Casimir bounds for Ni₇ as a strip of 5 edge-sharing triangles

All 7 sites are Ni²⁺ (s = 1). H = Σ J Sᵢ·Sⱼ over 11 bonds (model values, cm⁻¹):
J = 20 on 1–2, 2–3, 3–4, 4–5, 5–6, 6–7
J = 8 on 1–3, 2–4, 3–5, 4–6, 5–7
Bound E₀, the lowest of its 2187 energies, by splitting H into solvable pieces.

Bounds are rounded outwards (lower ones down, upper ones up). Gaps, the slack and its shares come from the printed numbers.

If H is a sum of pieces, E₀ is at least the sum of their lowest eigenvalues. S(A) sums the spins on the sites A, so S(A)² = Σ s(s+1) + 2Σ Sᵢ·Sⱼ. Two such spins of sizes a and b, coupled to c (written a ⊗ b → c), have S(A)·S(B) = [c(c+1) − a(a+1) − b(b+1)]/2. Images are under (1 7)(2 6)(3 5).

Minimizing each bond, E₀ ≥ −6×20×1×(1 + 1) − 5×8×1×(1 + 1) = −320. That would need S₃·S(1,2,4,5) = −4×2 = −8, below its minimum −5.

A star is a site with some of its neighbours. A linear program shares the couplings among stars:
  4 S₃·S(1,2,4,5) ≥ −4×1×(4 + 1) = −20; likewise S₅·S(3,4,6,7)
  8 S₄·S(2,3,5) ≥ −8×1×(3 + 1) = −32; likewise S₄·S(3,5,6)
  4 S₁·S(2,3) ≥ −4×1×(2 + 1) = −12; likewise S₇·S(5,6)
  16 S₂·S(1,3) ≥ −16×1×(2 + 1) = −48; likewise S₆·S(5,7)
Pairs in several pieces get their full J: 16 + 4 = 20 on 1–2, 2–3; 2×4 = 8 on 1–3, 3–5; 2×8 + 4 = 20 on 3–4 (and pairs equivalent by symmetry). So E₀ ≥ −2×20 − 2×32 − 2×12 − 2×48 = −224. No weights do better: ⟨Sᵢ·Sⱼ⟩ = −2 on 1–2, 6–7; −1 on 1–3, 2–3, 2–4, 4–6, 5–6, 5–7; −1.5 on 3–4, 3–5, 4–5 obeys all such inequalities at this energy. But it makes S(3,4,5)² = 6 + 2×(−3×1.5) = −3, below its minimum 0.

Adding triangles:
  4 S(1,2,3)² ≥ 0; likewise S(5,6,7)²
  4 S₂·S(1,3) ≥ −4×1×(2 + 1) = −12; likewise S₆·S(5,7)
  4 S(2,3,4)² ≥ 0; likewise S(4,5,6)²
  4 S(3,4,5)² ≥ 0
  4 S₄·S(3,5) ≥ −4×1×(2 + 1) = −12
  8 S₁·S₂ ≥ −8×1×(1 + 1) = −16; likewise S₆·S₇
Pairs in several pieces get their full J: 2×8 + 4 = 20 on 1–2, 2–3, 3–4 (and pairs equivalent by symmetry). Subtract the squares' s(s+1) terms, 60×2 = 120. So E₀ ≥ −2×12 − 12 − 2×16 − 120 = −188. Bicliques such as S(1,4)·S(2,3) gain nothing.

S(A)², S(B)² and S(A)·S(B) commute, so mixed pieces are solvable too, bonded or not:
  4 S₂·S(1,3,4) + S(1,3,4)² is least at 1 ⊗ 2 → 1: 4×(−3) + 6 = −6 [2 images]
  4 S(2,5)·S(3,4) + 6 S(3,4)² is least at 2 ⊗ 1 → 1: 4×(−3) + 6×2 = 0 [2 images]
  −2 S₁·S(3,4) + S(3,4)² is least at 1 ⊗ 1 → 2: −2×1 + 2 = 0 [2 images]
  8 S₂·S(1,3) + 2 S(1,3)² is least at 1 ⊗ 2 → 1: 8×(−3) + 2×6 = −12 [2 images]
  4 S₃·S(1,2) + 4 S(1,2)² is least at 1 ⊗ 1 → 0: 4×(−2) + 4×2 = 0 [2 images]
Pairs in several pieces get their full J: 2×8 + 4 = 20 on 1–2; 2×4 + 2 − 2 = 8 on 1–3; 2 − 2 = 0 on 1–4; 8 + 3×4 = 20 on 2–3; 2×4 = 8 on 2–4, 3–5; 12 + 4 + 2×2 = 20 on 3–4 (and pairs equivalent by symmetry). Subtract the squares' s(s+1) terms, 58×2 = 116. So E₀ ≥ −2×6 − 2×12 − 116 = −152.

Any state's mean energy bounds E₀ from above. A collinear state with 2, 4, 6 down frustrates 1–3, 2–4, 3–5, 4–6, 5–7 and gives −6×20 + 5×8 = −80. In a coupled state Sᵢ acts as gᵢS(A) (projection theorem), with g = 1 at first. Joining A to B adds the energy K times the product S(A)·S(B), where K = Σ J gᵢgⱼ over the bonds between them:
  Align S(1,3) to 2: g = 1/2, inner bonds 8×1 = 8.
  S(1,3) with S₂, 2 ⊗ 1 → 1: product (2 − 6 − 2)/2 = −3, K = 2×20×(1/2) = 20, energy −60; g scales by (6 − 3)/2 = 3/2 and −1/2.
  S(1,2,3) with S₅, 1 ⊗ 1 → 2: product (6 − 2 − 2)/2 = 1, K = 8×(3/4) = 6, energy 6; g scales by 1/2 and 1/2.
  S(1,2,3,5) with S₄, 2 ⊗ 1 → 1: product (2 − 6 − 2)/2 = −3, K = 8×(−1/4) + 20×(3/8) + 20×(1/2) = 15.5, energy −46.5; g scales by (6 − 3)/2 = 3/2 and −1/2.
  S(1…5) with S₇, 1 ⊗ 1 → 2: product (6 − 2 − 2)/2 = 1, K = 8×(3/4) = 6, energy 6; g scales by 1/2 and 1/2.
  S(1…5,7) with S₆, 2 ⊗ 1 → 1: product (2 − 6 − 2)/2 = −3, K = 8×(−1/4) + 20×(3/8) + 20×(1/2) = 15.5, energy −46.5.
So E₀ ≤ 8 − 60 + 2×6 − 2×46.5 = −133, with S = 1.

method | certified E₀ | relative gap to −146.29
11 bonds | ≥ −320.00 | 119%
+ 43 stars | ≥ −224.00 | 53%
+ 5 triangles | ≥ −188.00 | 29%
+ 4 bicliques | ≥ −188.00 | 29%
10 pieces as above | ≥ −152.00 | 3.9%
SDP, ⟨O†O⟩ ≥ 0 for O linear in the spins (12 moments, <0.1 s) | ≥ −175.50 | 20%
SDP, O quadratic (135 moments, <0.1 s) | ≥ −148.39 | 1.4%
collinear | ≤ −80.00 | 45%
coupled | ≤ −133.00 | 9.1%
diagonalization (blocks ≤ 105, <0.1 s) | −146.30 to −146.29 | 0

Uncertified ⟨Sᵢ·Sⱼ⟩, averaged over images, in the ground state (coupled state in brackets): −1.609 (−1.500) on 1–2, 0.505 (0.875) on 1–3, −1.082 (−1.313) on 2–3, 0.155 (0.750) on 2–4, −1.255 (−1.313) on 3–4, 0.119 (0.750) on 3–5. The last split's slack, −146.29 + 152 = 5.71, divides among its pieces by how far their means in that state (from unrounded correlations) exceed their minima:
piece | mean | minimum | share with images
4 S₃·S(1,2) + 4 S(1,2)² | 0.82 | 0 | 29%
4 S(2,5)·S(3,4) + 6 S(3,4)² | 0.69 | 0 | 24%
4 S₂·S(1,3,4) + S(1,3,4)² | −5.44 | −6 | 20%
8 S₂·S(1,3) + 2 S(1,3)² | −11.50 | −12 | 18%
−2 S₁·S(3,4) + S(3,4)² | 0.28 | 0 | 10%
Rounding makes the shares total 101%.

Diagonalization finds S = 0 for the ground state, not the coupled state's 1. It puts other total spins, led by 1, above −145.06, so at least 1.23 cm⁻¹ higher.